Slowest relaxation of exchange of quanta between equally spaced levels

N particles react by
A + C ⇌ 2B, k = 9 forward, 1 back
A + D ⇌ B + C, k = 1 forward, 1 back
A + E ⇌ B + D, k = 9 forward, 1 back
A + E ⇌ 2C, k = 1 forward, 1 back
A + F ⇌ B + E, k = 3 forward, 2 back
A + F ⇌ C + D, k = 3 forward, 2 back
B + D ⇌ 2C, k = 1 forward, 9 back
B + E ⇌ C + D, k = 1 forward, 1 back
B + F ⇌ C + E, k = 1 forward, 6 back
B + F ⇌ 2D, k = 3 forward, 2 back
C + E ⇌ 2D, k = 9 forward, 1 back
C + F ⇌ D + E, k = 3 forward, 2 back
D + F ⇌ 2E, k = 1 forward, 6 back
at rates k·nn′/N, or k·n(n − 1)/N for like reactants. Bound the master equation's least nonzero decay rate Δ, over all compositions, as N → ∞.

All bounds are rounded outwards (lower ones down, upper ones up). The percentage width comes from the printed bounds.

Write dp/dt = −Hp/N. Detailed balance holds at A:B:C:D:E:F = 1:3:1:3:1:2, so H is similar to a sum of positive terms hᵢⱼ, one for each pair of particles. It conserves n(B) + 2n(C) + 3n(D) + 4n(E) + 5n(F). Two particles: H = [[9,−2], [−9,2]] on AC,BB; H = [[1,−1], [−1,1]] on AD,BC; H = [[10,−1,−2], [−9,2,−18], [−1,−1,20]] on AE,BD,CC; H = [[6,−2,−2], [−3,3,−1], [−3,−1,3]] on AF,BE,CD; H = [[4,−6,−4], [−1,15,−2], [−3,−9,6]] on BF,CE,DD; H = [[3,−2], [−3,2]] on CF,DE; H = [[1,−12], [−1,12]] on DF,EE; and H = 0 on any other pair. So a pair term has norm 21.

Upper bounds. The fractions obey a′ = −9ac − ad − 10ae − 6af + b² + bc + bd + 2be + c² + 2cd, b′ = 18ac + ad + 9ae + 3af − 2b² − bc − 2bd − 3be − 4bf + 9c² + cd + 6ce + 2d², c′ = −9ac + ad + 2ae + 3af + b² − bc + 2bd + be + bf − 20c² − 3cd − 15ce − 3cf + d² + 2de, d′ = −ad + 9ae + 3af + bc − 2bd + be + 6bf + 9c² − 3cd + 18ce + 3cf − 6d² − 2de − df + 6e², e′ = −10ae + 3af + bd − 3be + bf + c² + cd − 15ce + 3cf + d² − 2de + 2df − 12e², f′ = −6af + 2be − 4bf + 2cd + 6ce − 3cf + 2d² + 2de − df + 6e². Near an equilibrium, linear observables are eigenfunctions up to an error of order 1/√N, so each nonzero eigenvalue x of the linearized dynamics is at least Δ. Among the species present, its matrix is minus the Jacobian. For absent species it is instead minus the rate matrix of one such particle in that background, which counts as lost when a reaction leaves two of them. A search for equilibria with low x gave these examples. By composition A:B:C:D:E:F,
1:0:0:0:0:0 has [[0,0,0,0,0,0], [0,0,0,0,0,0], [0,0,9,0,0,0], [0,0,0,1,0,0], [0,0,0,0,10,0], [0,0,0,0,0,6]], x²(x − 1)(x − 6)(x − 9)(x − 10) = 0, so Δ ≤ 1.
0:0:0:0:0:1 has [[6,0,0,0,0,0], [0,4,0,0,0,0], [0,0,3,0,0,0], [0,0,0,1,0,0], [0,0,0,0,0,0], [0,0,0,0,0,0]], x²(x − 1)(x − 3)(x − 4)(x − 6) = 0, so Δ ≤ 1.
512:384:32:24:2:1 has [[338,−828,4112,64,4352,3072], [−621,1626,−9444,128,−3648,0], [257,−787,6377,−1236,−976,−1824], [3,8,−927,1669,−5544,−3912], [17,−19,−61,−462,6848,−2064], [6,0,−57,−163,−1032,4728]]/955, so Δ ≤ 1.270.
1:3:1:3:1:2 has [[34,−12,−2,−4,4,6], [−36,30,−42,−8,−6,9], [−2,−14,82,−12,4,−3], [−12,−8,−36,50,−36,−21], [4,−2,4,−12,64,−15], [12,6,−6,−14,−30,24]]/11, x²(14641x⁴ − 378004x³ + 3559820x² − 14532804x + 21743328) = 0, so Δ ≤ 4.430.
1:6:4:24:16:64 has [[604,−72,−53,−13,−2,6], [−432,380,−204,−89,−15,21], [−212,−136,679,−81,4,3], [−312,−356,−486,409,−231,−27], [−32,−40,16,−154,520,−69], [384,224,48,−72,−276,66]]/115, so Δ ≤ 4.157.

Lower bounds. H² sums products of pair terms that coincide (≥ 0), share one particle (T) or are disjoint (R ≥ 0). If T + tR ≥ κH for n particles and some fixed t, averaging over the n-subsets of N particles gives T + tR(n − 3)/(N − 3) ≥ κH(N − 2)/(n − 2). For large N the left side is at most H², so Δ ≥ κ/(n − 2). For n = 3, κ is the least generalized eigenvalue away from the zero mode. On the worst classes of connected states on which H acts:
AAD,ABC,BBB: H = [[2,−1,0], [−2,10,−6], [0,−9,6]], T = [[2,−10,6], [−20,55,−30], [18,−45,24]], κ² − 5κ − 5 = 0, κ = (5 − 3√5)/2
AAE,ABD,ACC,BBC: H = [[20,−1,−2,0], [−18,3,−18,−2], [−2,−1,38,−2], [0,−1,−18,4]], T = [[200,−11,−56,6], [−198,14,−288,26], [−56,−16,884,−60], [54,13,−540,28]], 32κ³ − 992κ² + 4569κ + 21402 = 0, κ = −2.812
AAF,ABE,ACD,BBD,BCC: H = [[12,−2,−2,0,0], [−6,13,−1,−2,−2], [−6,−1,13,−2,−2], [0,−9,−9,6,−18], [0,−1,−1,−2,22]], T = [[72,−32,−32,8,8], [−96,75,6,−12,10], [−96,6,85,−10,−28], [108,−54,−45,24,−90], [12,5,−14,−10,100]], 56κ⁴ − 1080κ³ + 6517κ² − 12335κ + 182 = 0, κ = 0.01487
ABF,ACE,ADD,BBE,BCD,CCC: H = [[10,−6,−4,−4,−2,0], [−1,34,−2,−2,−1,−6], [−3,−9,8,0,−1,0], [−3,−9,0,8,−1,0], [−3,−9,−2,−2,6,−54], [0,−1,0,0,−1,60]], T = [[54,−96,−28,−24,−2,144], [−16,754,−40,−56,−18,−384], [−21,−180,26,32,3,108], [−18,−252,32,42,1,108], [−3,−162,6,2,60,−2376], [4,−64,4,4,−44,2400]], κ = −0.1077
ADF,AEE,BCF,BDE,CCE,CDD: H = [[8,−12,−1,−2,0,−4], [−1,32,0,−1,−2,0], [−1,0,8,−2,−12,−4], [−3,−18,−3,7,−18,−2], [0,−2,−1,−1,50,−2], [−3,0,−3,−1,−18,12]], T = [[32,−288,4,4,144,−40], [−24,680,6,−25,−104,10], [4,72,44,−2,−432,−20], [6,−450,−3,42,−540,22], [12,−104,−36,−30,1652,−80], [−30,90,−15,11,−720,108]], κ = 1.709
BFF,CEF,DDF,DEE: H = [[8,−6,−4,0], [−2,18,−2,−4], [−6,−9,8,−12], [0,−3,−2,16]], T = [[32,−42,−24,72], [−14,102,2,−92], [−36,9,38,−96], [18,−69,−16,116]], 14κ³ − 215κ² + 826κ − 793 = 0, κ = 1.466
DFF,EEF: H = [[2,−12], [−2,12]], T = [[2,−12], [−2,12]], κ = 1
That proves nothing.
For n = 4, t = 1, κ is the least generalized eigenvalue away from the zero mode. On the worst classes of connected states on which H acts:
AAAD,AABC,ABBB: H = [[3,−1,0], [−3,19,−6], [0,−18,6]], T + R = [[6,−20,6], [−60,272,−84], [54,−252,78]], κ² − 15κ + 8 = 0, κ = (15 − √193)/2
AAAE,AABD,AACC,ABBC,BBBB: H = [[30,−1,−2,0,0], [−27,4,−18,−2,0], [−3,−1,56,−2,0], [0,−2,−36,13,−12], [0,0,0,−9,12]], T + R = [[600,−22,−112,6,0], [−594,30,−576,6,24], [−168,−32,2416,−114,24], [162,6,−2052,228,−168], [0,18,324,−126,120]], 14κ⁴ − 1013κ³ + 19450κ² − 76888κ − 382824 = 0, κ = −2.762
AAAF,AABE,AACD,ABBD,ABCC,BBBC: H = [[18,−2,−2,0,0,0], [−9,23,−1,−2,−2,0], [−9,−1,23,−2,−2,0], [0,−18,−18,7,−18,−3], [0,−2,−2,−2,40,−6], [0,0,0,−1,−18,9]], T + R = [[216,−64,−64,8,8,0], [−288,350,12,−34,−46,18], [−288,12,370,−32,−84,18], [324,−306,−288,74,−342,66], [36,−46,−84,−38,1130,−222], [0,54,54,22,−666,120]], κ = −1.876
the 8 states connected to AABF: κ = 0.2769
That proves nothing.

Lower bounds on Δ as n grows. Knabe's version uses only the n-particle gap ε and the pair term's norm, and the other columns are κ/(n − 2):
n | largest matrix | gap ε of H ≥ | Knabe (ε − 21)/(n − 2) | t = 0 | t = 1 | t = 100 | seconds
3 | 6 | 2.291 | none | fails (≈ −2.8) | fails (≈ −2.8) | fails (≈ −2.8) | 0.08
4 | 12 | 3.137 | none | fails (≈ −1.4) | fails (≈ −1.4) | fails (≈ −1.3) | 0.09
5 | 20 | 4.066 | none | fails (≈ −0.92) | fails (≈ −0.81) | fails (≈ −0.47) | 0.1
7 | 49 | 6 | none | fails (≈ −0.26) | fails (≈ −0.096) | 0.154 | 0.4
10 | 141 | 8.957 | none | 0.149 | 0.302 | 0.504 | 2

So 0.504 ≤ Δ ≤ 1, a width of 50% of the upper bound. A worst state (uncertified) at n = 10, t = 100 has mean composition 58:34:1:7:<1:<1%, against 100:0:0:0:0:0% for the nearest tied best equilibrium above.